Covering a molecule with small reduced density matrices: 8 electrons in 7 orbitals of the cation NC=[C+]Cl with its H5–N–C2–C3 dihedral at 60°

The cation C₂H₃ClN⁺ (SMILES NC=[C+]Cl, with its heavy atoms numbered from the left), turned about its N–C2 bond so that the dihedral H5–N–C2–C3 is 60° (from 7°). Bond lengths in Å: C2–C3 1.31; C3–Cl 1.57; N–H6 1.01. We keep 8 electrons in 7 localized RHF/6-31G* orbitals, and freeze the other 30. Filled in the mean field: 1 = σ(N–H6), 2 = π(C3–Cl), 3 = π(C2–C3), 4 = p(N). Empty: 5 = π*(C3–Cl), 6 = π*(C2–C3), 7 = σ*(N–H6).

H = Σ h_pq E_pq + ½ Σ (pq|rs)(E_pq E_rs − δ_qr E_ps), where E_pq = a_p†a_q + b_p†b_q, and a and b annihilate up and down electrons. Our bounds are for this finite model, defined by these rounded integrals, with h_pq = h_qp, (pq|rs) = (qp|rs) = (rs|pq) and all others zero. Repulsion integrals under 8 were replaced by their mean field. All energies are in millihartree.
h11 = −3569, h22 = −2378, h33 = −2715, h44 = −3129, h55 = −2437, h66 = −2461, h77 = −2409, h12 = 2, h13 = 13, h14 = −17, h15 = −8, h16 = −81, h17 = −359, h23 = 1, h24 = −2, h25 = −194, h34 = −28, h36 = −57, h37 = −1, h46 = 100, h47 = −10, h56 = 2, h57 = 2, h67 = −4
(11|11) = 772, (11|22) = 131, (11|33) = 221, (11|44) = 548, (11|55) = 183, (11|66) = 285, (11|77) = 679, (22|22) = 495, (22|33) = 279, (22|44) = 148, (22|55) = 367, (22|66) = 251, (22|77) = 125, (33|33) = 497, (33|44) = 257, (33|55) = 451, (33|66) = 458, (33|77) = 207, (44|44) = 621, (44|55) = 213, (44|66) = 328, (44|77) = 489, (55|55) = 552, (55|66) = 396, (55|77) = 173, (66|66) = 492, (66|77) = 261, (77|77) = 671
(14|14) = 48, (16|16) = 12, (17|17) = 164, (25|25) = 70, (35|35) = 19, (36|36) = 125, (46|46) = 28, (47|47) = 22, (56|56) = 12
(11|13) = 17, (11|14) = 12, (11|15) = 8, (11|16) = 55, (11|17) = 59, (11|25) = 23, (11|36) = 51, (11|37) = −15, (11|46) = −67, (11|67) = 28, (22|17) = 10, (22|25) = −59, (22|34) = −10, (22|36) = −60, (22|37) = 9, (22|46) = 18, (33|14) = −8, (33|16) = −17, (33|17) = 25, (33|25) = 75, (33|36) = −42, (33|37) = 14, (33|46) = 40, (33|67) = −8, (44|14) = 9, (44|16) = 26, (44|17) = 128, (44|25) = 28, (44|36) = 58, (44|46) = −72, (44|47) = 10, (44|67) = 23, (55|16) = −13, (55|17) = 19, (55|25) = 80, (55|34) = −14, (55|36) = −96, (55|37) = 15, (55|46) = 33, (55|67) = −10, (66|13) = −11, (66|14) = −9, (66|16) = −16, (66|17) = 45, (66|25) = 61, (66|34) = 10, (66|36) = 33, (66|37) = 8, (66|46) = 34, (77|13) = 16, (77|14) = 12, (77|16) = 44, (77|25) = 21, (77|36) = 44, (77|37) = −18, (77|46) = −58, (77|67) = 22
(13|36) = −9, (14|16) = −10, (14|47) = 27, (16|17) = 10, (16|46) = −12, (17|36) = 11, (17|37) = 8, (17|46) = −24, (17|67) = 17, (25|36) = −19, (34|36) = 23, (35|56) = −13, (36|37) = −8

We want to raise a lower bound on the energy E of the lowest singlet by treating small clusters of orbitals exactly. Which clusters should they be, and how much does it matter that they agree where they overlap? The variational 2-RDM (two-electron reduced density matrix) lower bound, or bootstrap, is a semidefinite program. Its unknowns are the one- and two-body moments (expectation values), and it minimizes ⟨H⟩ under conditions that the true state meets. The moments that it finds, the minimizer, need not be those of any state. They can be taken real, and averaged over spin rotations. We start with the sum rules ⟨N⟩ = 8, ⟨E_pq N⟩ = 8⟨E_pq⟩ and ⟨S²⟩ = 0, and with ⟨O†O⟩ ≥ 0 for every O that removes two electrons (the P condition), adds two (Q) or moves one (G). At each step we try several further conditions, and keep the cheapest that gains at least three quarters as much as the best.

For orbital 1, say, α1 = a1†a1, β1 = b1†b1, α1′ = 1 − α1, n1 = E11, and m1 = 2 − n1. A configuration lists the number of electrons in each orbital. The upper bound comes from a trial state, here the lowest singlet eigenvector, at −14999.805. Its main configurations, with their weights rounded down, are 2222000 95.7%, 2202020 2.1%, 0222002 0.65%, 2022200 0.51%, 2122100 0.17%, 2212010 0.13%. Numbers are computed in floating point unless they are called proved. Proved bounds are rounded outwards. Unproved energies and gains can be off by 1 in their last digit, as we round them so that they add up. Working uses the printed numbers, an expectation value given without working uses the unrounded moments, and a 0 may be a small number rounded.

Step 1. P, Q and G give −15002.523, which leaves a gap of 2.718. We show a few of the moments, rounded, in units of 10⁻⁴. We mostly pick ones that differ a lot from the trial state's, or that a test below depends on.
moment | meaning | trial state | minimizer
m1n5 | holes in σ(N–H6) times electrons in π*(C3–Cl) | 3 | 158
m2n5 | holes in π(C3–Cl) times electrons in π*(C3–Cl) | 252 | 296
m3n5 | holes in π(C2–C3) times electrons in π*(C3–Cl) | 67 | 279
n5n6 | electrons in π*(C3–Cl) times electrons in π*(C2–C3) | 25 | 229
n5n7 | electrons in π*(C3–Cl) times electrons in σ*(N–H6) | 3 | 161
E52² | a pair from π(C3–Cl) to π*(C3–Cl) | −1465 | −1566
E63² | a pair from π(C2–C3) to π*(C2–C3) | −2914 | −2971
Against the trial state, the minimizer changes the terms of H that move no electrons by +3.87. Among the others, it saves most on moving a pair from π(C2–C3) to π*(C2–C3) (−0.71), then a pair from π(C3–Cl) to π*(C3–Cl) (−0.71), then a pair from p(N) to π*(C2–C3) (−0.66).
With K = n5 + n6 + n7 electrons excited, ⟨K(K − 1)⟩/⟨K⟩ would be 1 for double excitations alone. It is 1.01 in the trial state and 1.99 in the minimizer, whose excitations come in larger bunches.

Erdahl's T1 condition is ⟨O†O + OO†⟩ ≥ 0 for any sum O of products of three annihilators. The three-body terms cancel. T2 is like T1, but for products of a creator followed by two annihilators. The negative eigenvalues of the whole T1 matrix, over spin orbitals, add up to −1172 in those units, with most weight on products of the orbitals 356 (11%), 235 (10%), 167 (6%) and 335 (6%). Those of T2 add up to −5460, led by 6†35 (4%), 6†25 (3%), 3†36 (3%) and 3†26 (3%).

To find the numbered tests, we scan thousands of simple inequalities at the minimizer, and pick a few that it breaks, favouring short ones with a large estimated gain.

(1) This tests the amplitude for moving an electron from π(C2–C3) to π*(C2–C3) with the T1 operators u = a2b3a5, v = a2a3b5 and w = a2b5a6, writing (u,v) for ⟨u†v + vu†⟩.
(u,u) = ⟨α2β3α5 + α2′β3′α5′⟩ = ⟨α5 + α2′β3′ − α2′α5 − β3′α5⟩ = 108 + 35 − 83 − 72 = −12, which is already impossible
(v,v) = ⟨α2α3β5 + α2′α3′β5′⟩ = ⟨β5 + α2′α3′ − α2′β5 − α3′β5⟩ = 108 + 34 − 65 − 72 = 5
(w,w) = ⟨α2β5α6 + α2′β5′α6′⟩ = ⟨α2′ − α2′β5 − α2′α6 + β5α6⟩ = 83 − 65 − 35 + 59 = 42
(u,v) = ⟨−a3†b5†b3a5⟩ = 4
(u,w) = ⟨a6†b5†b3a5⟩ = 13
(v,w) = ⟨a6†a3α2′ − a6†a3β5⟩ = 5 − 17 = −12
For O = 3u − v − w, (O,O) = 9(−12) + 5 + 42 − 6(4) − 6(13) + 2(−12) = −187, which is impossible. The trial state gives 29.2.

(2) X = α2′ + β3′ − α5 takes integer values, so X(X − 1) ≥ 0.
⟨½X(X − 1)⟩ = ⟨α5 + α2′β3′ − α2′α5 − β3′α5⟩ = 108 + 35 − 83 − 72 = −12, which is impossible. The trial state gives 0.2.

We can ask that a few orbitals have a positive reduced density matrix, with only the electron numbers and spins that the other orbitals can complete. Its higher moments are new unknowns, shared with any other condition on those orbitals.
A condition's cost is its number of Lagrange multipliers: one for an equation or inequality, and r(r + 1)/2 for each spin block with r rows, which makes 3724 for P, Q and G. Its least eigenvalue is that of its matrix at the current minimizer, in the moments' units, with a row for each distinct product of operators. Its gain is the rise in the bound when we add it and solve again. A density matrix has a row for each allowed state. Higher moments are chosen to make the least eigenvalue as large as possible, even where kept conditions share them.
We rank the small sets of orbitals by an estimate of their gain, and try the leading ones and a few others. Once we have kept two sets of four orbitals, we rank only sets of three, and try a set of four only if a test points to it or it was a runner-up in the last step.
condition | cost | least eigenvalue | gain
density matrix of {2,3,5} | 105 | −1.8 | 0.224
density matrix of {2,3,6} | 105 | −2.7 | 0.164
density matrix of {2,5,6} | 105 | −2.6 | 0.256
density matrix of {3,5,6} | 105 | −3.1 | 0.354
density matrix of {4,6,7} | 105 | −0.94 | 0.056
density matrix of {1,4,6,7} | 902 | −0.61 | 1.045
density matrix of {2,3,5,6} | 902 | −1.6 | 0.977
We keep the density matrix of {1,4,6,7}, and the gap falls to 1.673.

T2′ extends T2 by letting each of its two squares add its own single annihilators, on any of the same orbitals, to O. Braces limit O to some orbitals. Doublet or quartet limits O to that spin. An independent density matrix keeps its higher moments to itself, which matters only if it has two or more orbitals in common with another. Three-positivity is ⟨O†O⟩ ≥ 0 for every O with terms of degree one and three, with the three-body moments as new unknowns.
How much of that density matrix was needed? Each of these follows from it, and is tried in its place.
condition | cost | least eigenvalue | gain | part of its gain
T1 on {1,4,6,7} | 220 | −13 | 0.510 | 49%
quartet T2 on {1,4,6,7} | 300 | −11 | 0.246 | 24%
density matrices of {1,4,6}, {1,4,7}, {1,6,7} and {4,6,7} | 420 | −1.2 | 0.572 | 55%
independent density matrices of {1,4,6}, {1,4,7}, {1,6,7} and {4,6,7} | 420 | – | 0.414 | 40%
T2′ on {1,4,6,7} | 2928 | −27 | 0.740 | 71%
T1 on {1,4,6,7} plus T2′ on {1,4,6,7} | 3148 | – | 0.841 | 80%
three-positivity on {1,4,6,7} | 5732 | −22 | 1.031 | 99%

Step 2.
moment | meaning | trial state | minimizer
m2n5 | holes in π(C3–Cl) times electrons in π*(C3–Cl) | 252 | 299
m3n5 | holes in π(C2–C3) times electrons in π*(C3–Cl) | 67 | 277
m3n6 | holes in π(C2–C3) times electrons in π*(C2–C3) | 918 | 966
n5n7 | electrons in π*(C3–Cl) times electrons in σ*(N–H6) | 3 | 189
E52² | a pair from π(C3–Cl) to π*(C3–Cl) | −1465 | −1584
⟨K(K − 1)⟩/⟨K⟩ is 1.87, against 1.01 in the trial state.

(3) This tests the amplitude for moving a pair from π(C2–C3) to π*(C2–C3) with the T1 operators u = a3b3a5, v = a2b2a5 and w = a5a6b6.
(u,u) = ⟨α3β3α5 + α3′β3′α5′⟩ = ⟨α5 + α3′β3′ − α3′α5 − β3′α5⟩ = 104 + 246 − 67 − 71 = 212
(v,v) = ⟨α2β2α5 + α2′β2′α5′⟩ = ⟨α5 + α2′β2′ − α2′α5 − β2′α5⟩ = 104 + 65 − 84 − 66 = 19
(w,w) = ⟨α5α6β6 + α5′α6′β6′⟩ = ⟨1 − α5 − α6 − β6 + α5α6 + α5β6 + α6β6⟩ = 10000 − 104 − 257 − 257 + 51 + 54 + 236 = 9723
(u,v) = ⟨a3†b3†b2a2⟩ = 29
(u,w) = ⟨a6†b6†b3a3⟩ = −1474
(v,w) = ⟨a6†b6†b2a2⟩ = 32
For O = 7u − 5v + w, (O,O) = 49(212) + 25(19) + 9723 − 70(29) + 14(−1474) − 10(32) = −2400, which is impossible. The trial state gives 1805.

(4) X = α5 + α6 − α3′ takes integer values, so X(X − 1) ≥ 0.
⟨½X(X − 1)⟩ = ⟨α3′ − α3′α5 − α3′α6 + α5α6⟩ = 259 − 67 − 248 + 51 = −5, which is impossible. The trial state gives 3.4.

condition | cost | least eigenvalue | gain if independent | gain
density matrix of {2,3,6} | 105 | −4.5 | – | 0.352
density matrix of {2,5,6} | 105 | −2.7 | – | 0.272
density matrix of {3,5,6} | 105 | −3.1 | – | 0.304
density matrix of {3,6,7} | 105 | −0.12 | 0.003 | 0.014
density matrix of {2,3,5,6} | 902 | −1.8 | – | 0.826
density matrix of {2,3,6,7} | 902 | −1.4 | 0.521 | 0.529
We keep the density matrix of {2,3,5,6}, and the gap falls to 0.847.

Step 3. The unit is now 10⁻⁵.
moment | meaning | trial state | minimizer
m1n5 | holes in σ(N–H6) times electrons in π*(C3–Cl) | 27 | 2097
m3n7 | holes in π(C2–C3) times electrons in σ*(N–H6) | 219 | 773
n5n7 | electrons in π*(C3–Cl) times electrons in σ*(N–H6) | 29 | 2171
E31 | an electron from σ(N–H6) to π(C2–C3) | −150 | −335
E71² | a pair from σ(N–H6) to σ*(N–H6) | −16384 | −16545
⟨K(K − 1)⟩/⟨K⟩ is 1.58, against 1.01 in the trial state.

The negative eigenvalues of T1 add up to −6225, led by 356 (10%), 155 (9%), 127 (8%) and 277 (7%). Those of T2 add up to −31504, led by 7†15 (6%), 5†27 (6%), 1†27 (5%) and 2†15 (5%).

(5) This tests the amplitude for moving an electron from σ(N–H6) to π(C2–C3) with the T1 operators u = a1a6a7 and v = a3a6a7.
(u,u) = ⟨α1α6α7 + α1′α6′α7′⟩ = ⟨α1′ − α1′α6 − α1′α7 + α6α7⟩ = 772 − 86 − 762 + 81 = 5
(v,v) = ⟨α3α6α7 + α3′α6′α7′⟩ = ⟨α3′ − α3′α6 − α3′α7 + α6α7⟩ = 2586 − 2415 − 195 + 81 = 57
(u,v) = ⟨−a3†a1 + a3†a1α6 + a3†a1α7⟩ = −(−167) + (−13) + (−51) = 103
For O = 3u − 2v, (O,O) = 9(5) + 4(57) − 12(103) = −963, which is impossible. The trial state gives 474.

condition | cost | least eigenvalue | gain if independent | gain
density matrix of {1,3,5} | 105 | −6.5 | 0.002 | 0.003
density matrix of {1,3,7} | 105 | −5.6 | 0.062 | 0.064
density matrix of {1,5,7} | 105 | −37 | 0.080 | 0.080
density matrix of {2,5,7} | 105 | −26 | 0.048 | 0.048
density matrix of {1,3,6,7} | 902 | −2.9 | 0.155 | 0.247
We keep the density matrix of {1,3,6,7}, and the gap falls to 0.600.

Step 4.
moment | meaning | trial state | minimizer
m2n5 | holes in π(C3–Cl) times electrons in π*(C3–Cl) | 2518 | 2641
m2n7 | holes in π(C3–Cl) times electrons in σ*(N–H6) | 26 | 1864
m3n5 | holes in π(C2–C3) times electrons in π*(C3–Cl) | 672 | 909
n5n7 | electrons in π*(C3–Cl) times electrons in σ*(N–H6) | 29 | 1939
E52² | a pair from π(C3–Cl) to π*(C3–Cl) | −14646 | −14949
Against the trial state, the minimizer changes the terms of H that move no electrons by +1.36. Among the others, it saves most on moving a pair from π(C3–Cl) to π*(C3–Cl) (−0.21), then two electrons from σ(N–H6) and p(N) to π*(C2–C3) and σ*(N–H6) (−0.18), then an electron from π(C2–C3) to p(N) (−0.17).
⟨K(K − 1)⟩/⟨K⟩ is 1.50, against 1.01 in the trial state.

(6) This tests the amplitude for moving an electron from π(C2–C3) to p(N) with the T1 operators u = a2a3a5 and v = a2a4a5.
(u,u) = ⟨α2α3α5 + α2′α3′α5′⟩ = ⟨α5 + α2′α3′ − α2′α5 − α3′α5⟩ = 912 + 71 − 748 − 225 = 10
(v,v) = ⟨α2α4α5 + α2′α4′α5′⟩ = ⟨α5 + α2′α4′ − α2′α5 − α4′α5⟩ = 912 + 34 − 748 − 73 = 125
(u,v) = ⟨−a4†a3α2′ + a4†a3α5⟩ = −(−3) + 64 = 67
For O = 3u − v, (O,O) = 9(10) + 125 − 6(67) = −187, which is impossible. The trial state gives 44.

condition | cost | least eigenvalue | gain if independent | gain
density matrix of {1,2,7} | 105 | −31 | 0.041 | 0.042
density matrix of {1,5,7} | 105 | −30 | 0.049 | 0.050
density matrix of {2,5,7} | 105 | −30 | 0.052 | 0.052
density matrix of {3,4,6} | 105 | −1.9 | 0.033 | 0.065
density matrix of {2,3,4,5} | 902 | −1.0 | 0.046 | 0.067
We keep the density matrix of {3,4,6}, and the gap falls to 0.535.

Step 5.
moment | meaning | trial state | minimizer
m2n7 | holes in π(C3–Cl) times electrons in σ*(N–H6) | 26 | 1871
m3n5 | holes in π(C2–C3) times electrons in π*(C3–Cl) | 672 | 821
m3n6 | holes in π(C2–C3) times electrons in π*(C2–C3) | 9178 | 9283
n5n7 | electrons in π*(C3–Cl) times electrons in σ*(N–H6) | 29 | 1945
E52² | a pair from π(C3–Cl) to π*(C3–Cl) | −14646 | −14951
⟨K(K − 1)⟩/⟨K⟩ is 1.49, against 1.01 in the trial state.

The negative eigenvalues of T1 add up to −4097, led by 277 (14%), 127 (10%), 227 (9%) and 356 (8%). Those of T2 add up to −24253, led by 1†27 (8%), 5†27 (7%), 7†15 (5%) and 2†15 (5%).

(7) This tests the amplitude for moving an electron from π*(C2–C3) to σ*(N–H6) with the T1 operators u = a3a5a6 and v = a3a5a7.
(u,u) = ⟨α3α5α6 + α3′α5′α6′⟩ = ⟨α3′ − α3′α5 − α3′α6 + α5α6⟩ = 2543 − 202 − 2393 + 88 = 36
(v,v) = ⟨α3α5α7 + α3′α5′α7′⟩ = ⟨α3′ − α3′α5 − α3′α7 + α5α7⟩ = 2543 − 202 − 84 + 510 = 2767
(u,v) = ⟨−a7†a6α3′ + a7†a6α5⟩ = −(−262) + 103 = 365
For O = 8u − v, (O,O) = 64(36) + 2767 − 16(365) = −769, which is impossible. The trial state gives 526.

condition | cost | least eigenvalue | gain if independent | gain
density matrix of {1,2,7} | 105 | −32 | 0.041 | 0.042
density matrix of {1,5,7} | 105 | −31 | 0.050 | 0.050
density matrix of {2,3,7} | 105 | 0.84 | 0.000 | 0.000
density matrix of {2,5,7} | 105 | −30 | 0.052 | 0.052
density matrix of {3,5,6,7} | 902 | −3.7 | 0.032 | 0.144
We keep the density matrix of {3,5,6,7}, and the gap falls to 0.391.

These five additions cost 3713. Leaving out each addition in turn would lose 0.201, 0.245, 0.206, 0.025 and 0.144. For comparison, P, Q and G would leave 1.188 with the density matrices of all triples at a cost of 3675, or 0.533 with all of T1 at a cost of 6958, or 0.029 with all of T2′ at a cost of 74781.

For the conditions that we kept, the Lagrange multipliers write H as a constant plus terms with nonnegative expectation values (a sum-of-squares certificate, too long to print). Rounding them and the trial state, checking in exact arithmetic and rounding the result outwards proves −15000.196 ≤ E ≤ −14999.804.
Evaluating the certificate in the trial state shows where the remaining gap is, rounded so as to add up: 0.011 in P, 0.015 in Q, 0.225 in G, 0.023 in the density matrix of {1,4,6,7}, 0.019 in the density matrix of {2,3,5,6}, 0.015 in the density matrix of {1,3,6,7}, 0.021 in the density matrix of {3,4,6} and 0.062 in the density matrix of {3,5,6,7}.